The cost of spin 20 in Hf³²⁺

In atomic units and in the continuum, 40 electrons around a fixed charge 72 have H = Σ (pᵢ²/2 − 72/rᵢ) + Σ 1/rᵢⱼ, with 780 pairs. E is the lowest energy, and E′ the lowest with 40 spins up and 0 down (total spin 20). Bound Δ = E′ − E.

Final and intermediate bounds are rounded outwards (lower ones down, upper ones up), with their coefficients rounded in the safe direction. Percentages come from the printed numbers.

1. Bare shells. Each spin has n² places at −2592/n². Freely filled, the shells hold 2, 8, 18, 12. At spin 20 they hold 1, 4, 9, 16, 10 up. Without repulsion,
E ≥ −2592·(2 + 8/4 + 18/9 + 12/16) = −17496,
E′ ≥ −2592·(1 + 4/4 + 9/9 + 16/16 + 10/25) ≥ −11405.

2. Screened shells. Let v = δ/(e^(δr) − 1). Lowering the centrifugal 1/r² to v² + δv makes −72v solvable (Eckart), with levels −(72/n − nδ/2)²/2 for all ℓ < n. Once n²δ ≥ 144 a level counts as 0, which is higher. The two fillings give at least
S = −(72 − δ/2)² − 4(36 − δ)² − 9(24 − 3δ/2)² = −15552 + 1008δ − 49δ²/2, if δ ≥ 9, which unbinds n = 4 and leaves 12 of the 40 at zero energy;
S′ = −(1/2)(72 − δ/2)² − 2(36 − δ)² − (9/2)(24 − 3δ/2)² − 8(18 − 2δ)² = −10368 + 1080δ − 177δ²/4, if δ ≥ 5.76, which unbinds n = 5 and leaves 10 of the 40 at zero energy.
A cloud with potential Q(1/r − v) turns p²/2 − 72/r into Q/72 of the screened operator plus 1 − Q/72 of the bare one, and each is filled separately.

3. Onsager's inequality. The kernel (1 − e^(−μr))/r < 1/r is positive definite, and completing its square about a potential u(r)/r with u(0) = 0 gives Σ 1/rᵢⱼ ≥ Σ u(rᵢ)/rᵢ − ½∫(u′² + u″²/μ²)dr − 20μ. For u = Q(1 − rv) the integral term is Q²(δ + δ³/(5μ²))(15 − π²)/36, and (15 − π²)/36 < 1/7. Here and below, the rows show each energy's best Q from a scan of integers, and one other.
Q = 40, μ = 1.7δ: E ≥ (5/9)S − (4/9)·17496 − (1600/7 + 1600/(35·1.7²) + 40·1.7/2)δ ≥ −16416 + 281.6δ − 13.62δ², at least −14962 for δ = 10.
Q = 45, μ = 1.8δ: E ≥ (5/8)S − (3/8)·17496 − (2025/7 + 2025/(35·1.8²) + 40·1.8/2)δ ≥ −16281 + 286.8δ − 15.32δ², at least −14939 for δ = 9.4.
Q = 40, μ = 1.7δ: E′ ≥ (5/9)S′ − (4/9)·11405 − (1600/7 + 1600/(35·1.7²) + 40·1.7/2)δ ≥ −10829 + 321.6δ − 24.59δ², at least −9778 for δ = 6.5.
Q = 45, μ = 1.8δ: E′ ≥ (5/8)S′ − (3/8)·11405 − (2025/7 + 2025/(35·1.8²) + 40·1.8/2)δ ≥ −10757 + 331.8δ − 27.66δ², at least −9762 for δ = 6.

4. Trial states. For this bound, take the fillings 1s² 2p⁶ 2s² 3d¹⁰ 3s² 3p⁶ 4f¹² and 1s¹ 2p³ 2s¹ 3d⁵ 3s¹ 3p³ 4f⁷ 4s¹ 4p³ 4d⁵ 5g⁹ 5s¹, which needn't be the atom's own. Average over determinants and drop exchange. By Newton's theorem each pair repels by at most ⟨1/r⟩ of its later member, so each subshell sees a point charge Z* and can be hydrogenic. Within a nodeless one there is a further factor 1 − C(4n, 2n)/16ⁿ, at most 5/8 for 1s, 0.73 for 2p, 0.78 for 3d, 0.81 for 4f and 0.83 for 5g. Some combination of hydrogenic 1s, 2s, 3s, 4s and 5s is orthogonal to the 1s, 2s, 3s and 4s already chosen, and serves as 5s with energy at most −Z*²/50; likewise for 2s, 3s, 3p, 4s, 4p and 4d.
1s²: Z* = 72 − 5/16 = 71.6875, energy −2·71.6875²/2 ≤ −5139
2p⁶: Z* = 72 − 2 − 2.5·0.73 = 68.175, energy −6·68.175²/8 ≤ −3485
2s²: Z* = 72 − 8 − 0.5 = 63.5, energy −2·63.5²/8 ≤ −1008
3d¹⁰: Z* = 72 − 10 − 4.5·0.78 = 58.49, energy −10·58.49²/18 ≤ −1900
3s²: Z* = 72 − 20 − 0.5 = 51.5, energy −2·51.5²/18 ≤ −294
3p⁶: Z* = 72 − 22 − 2.5 = 47.5, energy −6·47.5²/18 ≤ −752
4f¹²: Z* = 72 − 28 − 5.5·0.81 = 39.545, energy −12·39.545²/32 ≤ −586
The sum gives E ≤ −13164.
1s¹ (1↑, 0↓): Z* = 72, energy −72²/2 = −2592
2p³ (3↑, 0↓): Z* = 72 − 1 − 0.73 = 70.27, energy −3·70.27²/8 ≤ −1851
2s¹ (1↑, 0↓): Z* = 72 − 4 = 68, energy −68²/8 = −578
3d⁵ (5↑, 0↓): Z* = 72 − 5 − 2·0.78 = 65.44, energy −5·65.44²/18 ≤ −1189
3s¹ (1↑, 0↓): Z* = 72 − 10 = 62, energy −62²/18 ≤ −213
3p³ (3↑, 0↓): Z* = 72 − 11 − 1 = 60, energy −3·60²/18 = −600
4f⁷ (7↑, 0↓): Z* = 72 − 14 − 3·0.81 = 55.57, energy −7·55.57²/32 ≤ −675
4s¹ (1↑, 0↓): Z* = 72 − 21 = 51, energy −51²/32 ≤ −81
4p³ (3↑, 0↓): Z* = 72 − 22 − 1 = 49, energy −3·49²/32 ≤ −225
4d⁵ (5↑, 0↓): Z* = 72 − 25 − 2 = 45, energy −5·45²/32 ≤ −316
5g⁹ (9↑, 0↓): Z* = 72 − 30 − 4·0.83 = 38.68, energy −9·38.68²/50 ≤ −269
5s¹ (1↑, 0↓): Z* = 72 − 39 = 33, energy −33²/50 ≤ −21
The sum gives E′ ≤ −8610.

Result: Δ ≥ 13164 − 9762 = 3402 and Δ ≤ 14939 − 8610 = 6329. So the ground state of Hf³²⁺ has spin at most 19. The bare shells already prove this, with Δ ≥ 1759. The interval from 3402 to 6329 is 48.1% as wide as the bare value of Δ, which step 1 puts at 17496 − 11405 = 6091. A numerical mean field gives −13774 and −9053, so Δ ≈ 4721 (uncertified).

Second case. The cost of spin 19 in Ba¹⁶⁺. 40 electrons around a fixed charge 56 have H = Σ (pᵢ²/2 − 56/rᵢ) + Σ 1/rᵢⱼ, with 780 pairs. E is the lowest energy, and E′ the lowest with 39 spins up and 1 down (total spin at least 19).

1. Bare shells. Each spin has n² places at −1568/n². Freely filled, the shells hold 2, 8, 18, 12. At spin 19 they hold 1, 4, 9, 16, 9 up and 1 down. Without repulsion,
E ≥ −1568·(2 + 8/4 + 18/9 + 12/16) = −10584,
E′ ≥ −1568·(2 + 4/4 + 9/9 + 16/16 + 9/25) ≥ −8405.

2. Screened shells. The two fillings give at least
S = −(56 − δ/2)² − 4(28 − δ)² − 9(56/3 − 3δ/2)² = −9408 + 784δ − 49δ²/2, if δ ≥ 7, which unbinds n = 4 and leaves 12 of the 40 at zero energy;
S′ = −(56 − δ/2)² − 2(28 − δ)² − (9/2)(56/3 − 3δ/2)² − 8(14 − 2δ)² = −7840 + 868δ − 355δ²/8, if δ ≥ 4.48, which unbinds n = 5 and leaves 9 of the 40 at zero energy.

3. Onsager's inequality. The kernel (1 − e^(−μr))/r < 1/r is positive definite, and completing its square about a potential u(r)/r with u(0) = 0 gives Σ 1/rᵢⱼ ≥ Σ u(rᵢ)/rᵢ − ½∫(u′² + u″²/μ²)dr − 20μ.
Q = 40, μ = 1.7δ: E ≥ (5/7)S − (2/7)·10584 − (1600/7 + 1600/(35·1.7²) + 40·1.7/2)δ ≥ −9744 + 281.6δ − 17.5δ², at least −8612 for δ = 8.
Q = 45, μ = 1.8δ: E ≥ (45/56)S − (11/56)·10584 − (2025/7 + 2025/(35·1.8²) + 40·1.8/2)δ ≥ −9639 + 286.8δ − 19.69δ², at least −8595 for δ = 7.3.
Q = 40, μ = 1.7δ: E′ ≥ (5/7)S′ − (2/7)·8405 − (1600/7 + 1600/(35·1.7²) + 40·1.7/2)δ ≥ −8002 + 341.6δ − 31.70δ², at least −7082 for δ = 5.4.
Q = 45, μ = 1.8δ: E′ ≥ (45/56)S′ − (11/56)·8405 − (2025/7 + 2025/(35·1.8²) + 40·1.8/2)δ ≥ −7951 + 354.3δ − 35.66δ², at least −7071 for δ = 5.

4. Trial states.
1s²: Z* = 56 − 5/16 = 55.6875, energy −2·55.6875²/2 ≤ −3101
2p⁶: Z* = 56 − 2 − 2.5·0.73 = 52.175, energy −6·52.175²/8 ≤ −2041
2s²: Z* = 56 − 8 − 0.5 = 47.5, energy −2·47.5²/8 ≤ −564
3d¹⁰: Z* = 56 − 10 − 4.5·0.78 = 42.49, energy −10·42.49²/18 ≤ −1003
3s²: Z* = 56 − 20 − 0.5 = 35.5, energy −2·35.5²/18 ≤ −140
3p⁶: Z* = 56 − 22 − 2.5 = 31.5, energy −6·31.5²/18 ≤ −330
4f¹²: Z* = 56 − 28 − 5.5·0.81 = 23.545, energy −12·23.545²/32 ≤ −207
The sum gives E ≤ −7386.
1s²: Z* = 56 − 5/16 = 55.6875, energy −2·55.6875²/2 ≤ −3101
2p³ (3↑, 0↓): Z* = 56 − 2 − 0.73 = 53.27, energy −3·53.27²/8 ≤ −1064
2s¹ (1↑, 0↓): Z* = 56 − 5 = 51, energy −51²/8 ≤ −325
3d⁵ (5↑, 0↓): Z* = 56 − 6 − 2·0.78 = 48.44, energy −5·48.44²/18 ≤ −651
3s¹ (1↑, 0↓): Z* = 56 − 11 = 45, energy −45²/18 ≤ −112
3p³ (3↑, 0↓): Z* = 56 − 12 − 1 = 43, energy −3·43²/18 ≤ −308
4f⁷ (7↑, 0↓): Z* = 56 − 15 − 3·0.81 = 38.57, energy −7·38.57²/32 ≤ −325
4s¹ (1↑, 0↓): Z* = 56 − 22 = 34, energy −34²/32 ≤ −36
4p³ (3↑, 0↓): Z* = 56 − 23 − 1 = 32, energy −3·32²/32 = −96
4d⁵ (5↑, 0↓): Z* = 56 − 26 − 2 = 28, energy −5·28²/32 ≤ −122
5g⁹ (9↑, 0↓): Z* = 56 − 31 − 4·0.83 = 21.68, energy −9·21.68²/50 ≤ −84
The sum gives E′ ≤ −6224.

Result: Δ ≥ 7386 − 7071 = 315 and Δ ≤ 8595 − 6224 = 2371. So the ground state of Ba¹⁶⁺ has spin at most 18. The bare shells alone give Δ ≥ −1019, so the proof needs the screening. The interval from 315 to 2371 is 94.4% as wide as the bare value of Δ, which step 1 puts at 10584 − 8405 = 2179. A numerical mean field gives −7789 and −6510, so Δ ≈ 1279 (uncertified).